Two qubits with Heisenberg exchange, and one mode with rotating-wave coupling

With Pauli matrices X, Y, Z and an untruncated oscillator a, in units of a's quantum,
H = 0.25(Z₁ + Z₂) − 0.5(X₁X₂ + Y₁Y₂ + Z₁Z₂) + a†a + [(0.8X₁ − 0.8iY₁ + 0.4X₂ − 0.4iY₂)a† + h.c.].
Bound the ground energy E from below, by sums of squares and by constraints on the ground state's moments.

Bounds are rounded outwards (lower ones down, upper ones up). Gaps and percentages come from the printed numbers.

H is real and commutes with Z₁Z₂(−1)^(a†a). A Ritz state with up to 2 quanta gives E ≤ −2.400021, which is S ≈ 1.40 below the uncoupled level at −1.000. Dropping the square A†A with A = 0.8X₁ − 0.8iY₁ + 0.4X₂ − 0.4iY₂ + a leaves −1.6 − 1.03Z₁ − 0.07Z₂ − 1.14(X₁X₂ + Y₁Y₂) − 0.5Z₁Z₂, so E ≥ −3.5739, a gap of 0.84 S.

Any other squares A†A may be dropped too, if what remains acts on the qubits alone. Letting A combine a, a† and qubit operators of the same symmetry gives −2.7102, closing 74% of that gap. Further terms in A, the best pair first, with the runners-up in brackets:
Z₂a and Z₂a†: −2.4232, 98% closed (in their place, the pair with Z₁a would reach about −2.4242 and that with Z₁Z₂a −2.7046).
Z₁a and Z₁a†: −2.40054, 99.96% closed (in their place, the pair with Z₁Z₂a would reach about −2.40054 and that with X₁X₂a −2.41782).

Pruned and rounded, such a certificate is H = R + Σ Qᵢⱼvᵢ†vⱼ, with Q positive semidefinite and given by its lower triangle:
v = (X₁, iY₁, X₂, a, a†, Z₁a, Z₁a†, Z₂a, Z₂a†),
Q = [0.177; −0.003, 0.801; 0, −0.02, 0.486; 0.073, −0.337, 0.208, 0.256; 0.072, 0.32, 0.192, −0.022, 0.243; −0.073, 0.328, 0.002, −0.163, 0.106, 0.166; 0.07, 0.327, −0.002, −0.106, 0.163, 0.105, 0.165; −0.002, 0, −0.2, −0.083, −0.083, −0.003, −0.003, 0.085; 0.002, 0, 0.2, 0.083, 0.083, 0.003, 0.003, −0.083, 0.085].
Expanding reproduces H's terms with oscillators, for example:
X₁a: 0.073 + 0.072 + 0.328 + 0.327 = 0.8
iY₁a: 0.073 + 0.07 + 0.337 + 0.32 = 0.8
X₂a: 0.208 + 0.192 = 0.4
iY₂a: 0.2 + 0.2 = 0.4
a†a: 0.256 + 0.243 + 0.166 + 0.165 + 0.085 + 0.085 = 1
X₁Z₂a: −0.002 + 0.002 = 0
Z₁X₂a: 0.002 − 0.002 = 0
a²: −0.022 + 0.105 − 0.083 = 0
Z₁a²: −0.106 + 0.106 = 0
Z₁a†a: −2·0.163 + 2·0.163 = 0
What remains is R = −1.957 − 0.082Z₁ + 0.084Z₂ − 0.5(X₁X₂ + Y₁Y₂) − 0.506Z₁Z₂, whose lowest eigenvalue gives E ≥ −2.465. This short version closes 94% of the first gap.

Allowing every A that is linear in the oscillator is the same as minimizing ⟨H⟩ over moments of degree 2 with all ⟨A†A⟩ ≥ 0, and gives −2.40054. An eigenstate also has ⟨[H, O]⟩ = 0.
A ground state has ⟨O†[H, O]⟩ ≥ 0 as well, since O cannot lower its energy. One case limits the fourth moment:
O = a²: ⟨1.6X₁a†²a − 1.6iY₁a†²a + 0.8X₂a†²a − 0.8iY₂a†²a + 2a†²a²⟩ ≤ 0.

In the table O runs over the products whose commutator fits the degree, and ⟨Oᵢ†[H, Oⱼ]⟩ is a positive matrix.
constraints | moments | lower bound | gap/S | time
degree 2: squares | 27 | −2.40054 | 3.7e-4 | 9 ms
and [H, O] | 27 | −2.40054 | 3.7e-4 | 10 ms
and O†[H, O] | 27 | −2.40054 | 3.7e-4 | 20 ms
degree 4: squares alone | 65 | −2.40054 | 3.7e-4 | 10 ms
and O†[H, O] for O = a² | 65 | −2.40054 | 3.7e-4 | 20 ms
and [H, O] | 65 | −2.40054 | 3.7e-4 | 20 ms
and O†[H, O] | 65 | −2.400051* | 2.1e-5 | 60 ms
*Proved, but the solver was too inaccurate to tell whether these constraints give more.
Squares of degree 4 alone gain nothing, as their quartic terms cannot cancel. The solver's residuals are bounded with the ground state's ‖aᵏψ‖ ≤ 2.4ᵏ, which follows from taking those powers for O. Maximizing ⟨H⟩ under the last row's constraints gives E ≤ −2.303 with no trial state.

With ⟨H⟩ held below the Ritz bound, the sixth row encloses these moments of the equal mixture of ground states:
moment | first row's optimum (uncertified) | proved
⟨Z₁⟩ | 0.027 | [0.024, 0.029]
⟨Z₂⟩ | −0.042 | [−0.05, −0.03]
⟨X₁X₂⟩ | 0.499 | [0.49, 0.51]
⟨Y₁Y₂⟩ | 0.499 | [0.49, 0.51]
⟨Z₁Z₂⟩ | −0.001 | [−0.002, 0.000]
⟨X₁a⟩ | −0.619 | [−0.64, −0.60]
⟨iY₁a⟩ | −0.619 | [−0.64, −0.60]
⟨X₂a⟩ | −0.611 | [−0.63, −0.59]
⟨iY₂a⟩ | −0.611 | [−0.63, −0.59]